The lowest energy per electron in the pair-hopping model on the checkerboard lattice

Spin-½ electrons move on an infinite two-dimensional lattice with sites A and B in each cell. Each cell's bonds, with the far end's cell offset in brackets, are of two types:
  α (sides): A–B, A–B(1,0), B–A(0,1), A–B(1,−1), with t = 1, W = −1
  β (diagonals): A–A(1,0), B–B(0,1), with t = 0.5, W = −0.25
Each site has six bonds.

  H = Σ_bonds [−t T_ij − W P_ij] + Σ_sites U d_i,

with T_ij = Σ_σ (c†_iσ c_jσ + h.c.), n_i = n_i↑ + n_i↓, d_i = n_i↑ n_i↓ and P_ij = c†_i↑ c†_i↓ c_j↓ c_j↑ + h.c. Here U = −2. What is the least x = x_c for which H + xN ≥ 0 at every electron number N? Then −x_c is the infimum of the energy per electron.

Bounds are rounded outwards (lower ones down, upper ones up), and Lanczos's values of Δ up; a tiny safety margin can shift even round values. Percentages come from the printed bounds.

A lower bound on x_c. A pair of energy Δ shows that x_c ≥ −Δ/2. At wave vector k the one-electron levels solve ε² + (cos k₁ + cos k₂)ε − 4 − 4 cos k₁ − 4 cos k₂ − 1.5 cos(k₁ + k₂) − 1.5 cos(k₁ − k₂) = 0. Apply c†_A↑ c†_A↓ + c†_B↑ c†_B↓, summed over the cells R with phase exp(ik·R) at k = (0, 0), to the empty lattice. Lanczos's recursion from this state has the diagonal elements 2.5, −8/3, −312/145, ≈−1.4484, ≈−2.6467 and squared couplings 18, 145/9, ≈18.249, ≈15.906. Numbers marked ≈ are rounded from exact fractions, which the later steps use. Two vectors give Δ = −1/12 − √(961/144 + 18) ≤ −5.0505, and further ones −7.4879, −8.5325 and −9.0525.
A larger basis has every configuration, up to translation, that H reaches in a few steps from a pair within one site. With 158 of them, the lowest Δ is about −9.339 at k = (0, 0), −8.545 at (0, π/2), −6.548 at (0, π), −8.625 at (π/3, π/3), −6.696 at (2π/3, 2π/3), −5.913 at (π, π/2) and −4.738 at (π, π). At k = (0, 0) the proved bounds are:
steps | configurations | x_c is at least
1 | 14 | 2.9211
2 | 46 | 4.0650
3 | 94 | 4.4821
4 | 158 | 4.6696
6 | 334 | 4.8315
9 | 718 | 4.9175
10 | 878 | 4.9318
One electron at k = (0, 0) has energy at most −5.0000, so x_c ≥ 5, which is better.

An upper bound. Spread the terms of one cell of H + xN over equivalent places in a cluster operator h, or in several (I, II, …). The whole is then a positive sum of symmetric copies of these, so if the empty state is lowest in each, it is an exact ground state. The table has the least x for which this was proved, with each type of term's total shared equally and with the shares optimized. In equal sharing, each of several clusters counts once for every symmetric copy that it has per cell. All sites are equivalent. Sites are named by position, so B10 is site B of cell (1,0).
row | sites | bonds | equal weights | optimized | excess over 5 | seconds
(a) | A00 B00; A00 A10 | 1α; 1β | 6.001 | 5.001 | 0.020% | <0.1
(b) | A01 B10 A11 | 2α 1β | 5.059 | 5.001 | 0.020% | <0.1
(c) | A01 B10 A11 B11 | 4α 2β | 5.001 | 5.001 | 0.020% | <0.1
(d) | A01 B01 B10 A11 B11 | 5α 2β | 5.449 | 5.001 | 0.020% | <0.1
(e) | A01 B01 A02 B10 A11 B11 | 7α 2β | 5.358 | 5.001 | 0.020% | 0.2
(f) | A01 A02 B10 A11 B11 A12 | 6α 3β | 5.542 | 5.001 | 0.020% | 0.2
(g) | A01 A02 B10 A11 B11 A12 B12 | 8α 4β | 5.324 | 5.001 | 0.020% | 0.6

Row (a), with sites numbered from 1 as listed, has bonds α 12 in I and β 12 in II. At x = 5.01, take
  h on I = −4 T_12 + 4 P_12 − 3.002(d_1 + d_2)/2 + 8.013(n_1 + n_2)/2.
  h on II = −T_12 + 0.5 P_12 − 0.998(d_1 + d_2)/2 + 2.007(n_1 + n_2)/2.
With 1, 2, … electrons the lowest levels are all positive: about 0.007, 1.17, 6.52, 13.02 on I; 0.004, 0.008, 1.51, 3.02 on II. So x_c ≤ 5.01. The table's 5.001 has a separate certificate, not shown, with less rounded coefficients.

Once optimized, all rows tie. Result: 5 ≤ x_c ≤ 5.001. So no larger complex can lie more than 0.001 per electron below the best of the trial states. The upper bound comes from the separate certificate for row (a).